Bounds on the spin states of a tetrahedral d⁴ complex

The cluster has eight orbitals and 10 electrons, with model parameters in eV:
- ion A: orbitals xz, yz, xy, z² and x²−y² at ε = −5.8, with xz, yz and xy raised by 1.5; U = 4, J = 0.6
- ligand L: orbitals xz, yz and xy at ε = 0; no interaction
Each atom has Σ εᵢnᵢ + U Σ nᵢ↑nᵢ↓, plus Kanamori's (U − 5J/2)nᵢnⱼ − 2J Sᵢ·Sⱼ + J(c†ᵢ↑c†ᵢ↓cⱼ↓cⱼ↑ + h.c.) for each pair of its orbitals. The hopping −t Σσ (c†ᵢσ cⱼσ + h.c.) has t = 1.2 for A(xz)–L(xz), A(yz)–L(yz) and A(xy)–L(xy). Ligand orbitals are named after the d orbitals whose symmetry they share.

E(S) is this finite model's lowest energy with total spin S, measured from −7 eV, the rounded minimum without hopping. Which spin is lowest, and how much of the Hilbert space does a proof need?

Bounds are rounded outwards (lower ones down, upper ones up, after a tiny safety margin that can shift even round values). Differences and percentages come from the printed numbers.

Write n(s) for an atom with n electrons and spin s. The atomic multiplets used below are
- A: 4(2) at −7; 4(1) at −5.690 and −3.1; 4(0) at −5.644; 5(5/2) at −2.5; 5(3/2) at −0.516, 0.5 and 1.7; 5(1/2) at 0.166, 1.284 and 2.779; 6(1) at 8.210 and 9.3; 6(0) at 9.410
- L: 0 for any filling

Sort the states of spin S into classes by the multiplet on each atom. If a state's parts have lengths xₖ, then ⟨H⟩ ≥ Σ fₖxₖ² − 2Σ τₖₗxₖxₗ, where fₖ is class k's atomic energy and τₖₗ, for l < k, is the norm of the hopping between two classes. So this comparison matrix's lowest eigenvalue bounds E(S) from below. H also conserves the parity of the electron count in each of {A(xz), L(xz)}, {A(yz), L(yz)}, {A(xy), L(xy)}, A(z²) and A(x²−y²), so each parity sector can have its own matrix, and E(S) is at least the least of their bounds. Numerically a lowest state lies in (even, even, even, even, even) for S = 0, (odd, even, even, odd, even) for S = 1 and (even, odd, odd, odd, odd) for S = 2. There the matrix has 34 classes for S = 0, 29 classes for S = 1 and 12 classes for S = 2, of which the table lists the main ones.

class | A L | f | τ to earlier rows, S = 0 | τ to earlier rows, S = 1 | τ to earlier rows, S = 2 | x² at the bound, S = 2 | true weight
1 | 4(2) 6(0) | 0 | no such state | no such state | – | 0.872 | 0.880
2 | 4(1) 6(0) | 1.31 | no such state | – | no such state | – | –
3 | 4(0) 6(0) | 1.356 | – | no such state | no such state | – | –
4 | 4(1) 6(0) | 3.9 | no such state | – | no such state | – | –
5 | 5(5/2) 5(1/2) | 4.5 | no such state | no such state | 1.31 to 1 | 0.065 | 0.063
6 | 5(3/2) 5(1/2) | 6.484 | no such state | 1.93 to 2, 0.262 to 4 | no such state | – | –
7 | 5(1/2) 5(1/2) | 7.166 | 2.89 to 3 | no such state | no such state | – | –
8 | 5(3/2) 5(1/2) | 7.5 | no such state | no such state | 1.61 to 1 | 0.040 | 0.038
9 | 5(1/2) 5(1/2) | 8.284 | no such state | 1.68 to 2, 0.293 to 4 | no such state | – | –
10 | 5(3/2) 5(1/2) | 8.7 | no such state | no such state | 1.20 to 1 | 0.017 | 0.016
11 | 5(1/2) 5(1/2) | 9.779 | no such state | 0.709 to 2 | no such state | – | –
12 | 6(1) 4(1) | 15.21 | 2.88 to 7 | no such state | no such state | – | –
13 | 6(1) 4(0) | 16.3 | no such state | 1.52 to 6, 1.40 to 9 | no such state | – | –
14 | 6(0) 4(0) | 16.41 | 2.15 to 7 | no such state | no such state | – | –
the rest | … | … | … | … | … | 0.006 | 0.003

With their entries unrounded, the whole matrices' lowest eigenvalues are at least −0.0015, 0.1378 and −0.8722. Next, keep all states below a cut in f. Alone they give an upper bound. Keeping their coupling to the rest, whose own block is replaced by floors from its comparison matrix, gives a lower bound. For S = 2 the cuts keep 3, 5, 8, 80 and 134 of 420 states. The last row is a verified diagonalization, and the others took 18 s in all.

method | E(0) | E(1) | E(2)
classes by charge alone | ≥ −0.035 | ≥ 0.023 | ≥ −1.140
classes by multiplet | ≥ −0.002 | ≥ 0.105 | ≥ −0.884
classes by multiplet and parity | ≥ −0.002 | ≥ 0.137 | ≥ −0.873
cut at 1 eV | ≥ −0.002 | ≥ 0.137 | [−0.873, 0.001]
cut at 3 eV | [−0.002, 1.357] | [0.137, 1.311] | [−0.873, 0.001]
cut at 6 eV | [−0.002, 1.357] | [0.137, 1.311] | [−0.873, −0.355]
cut at 10 eV | [−0.002, 0.161] | [0.137, 0.299] | [−0.856, −0.790]
cut at 16 eV | [0.004, 0.074] | [0.188, 0.276] | [−0.848, −0.830]
all states | [0.0086, 0.0087] | [0.1957, 0.1958] | [−0.8459, −0.8458]

For S = 2 the multiplet bound in the sector shown misses the last row's upper end by 0.0264 eV, or 3.1% of |E(2)|, which measures the gain from hopping. Making the true state's couplings between classes all negative changes nothing, so the slack comes from its parts not attaining the norms and floors. The ground state is a quintet, as the same diagonalization puts the spins not shown at or above 4.23 eV, and the singlet is 854.4 to 854.6 meV higher. Given its upper bound, the rows down to classes by charge alone already exclude the other spins shown.

With every hopping scaled, the bound by multiplet and parity and a Lanczos vector give these brackets.

factor | E(0) | E(1) | E(2) | width/|E(2)|
0.25 | [1.26651, 1.26656] | [1.23593, 1.23621] | [−0.05585, −0.05572] | 0.23%
0.5 | [1.00192, 1.00256] | [1.0144, 1.0186] | [−0.2223, −0.2203] | 0.91%
1.5 | [−1.543, −1.486] | [−1.293, −1.048] | [−1.907, −1.799] | 6.0%
2 | [−3.556, −3.354] | [−3.223, −2.609] | [−3.271, −3.006] | 8.8%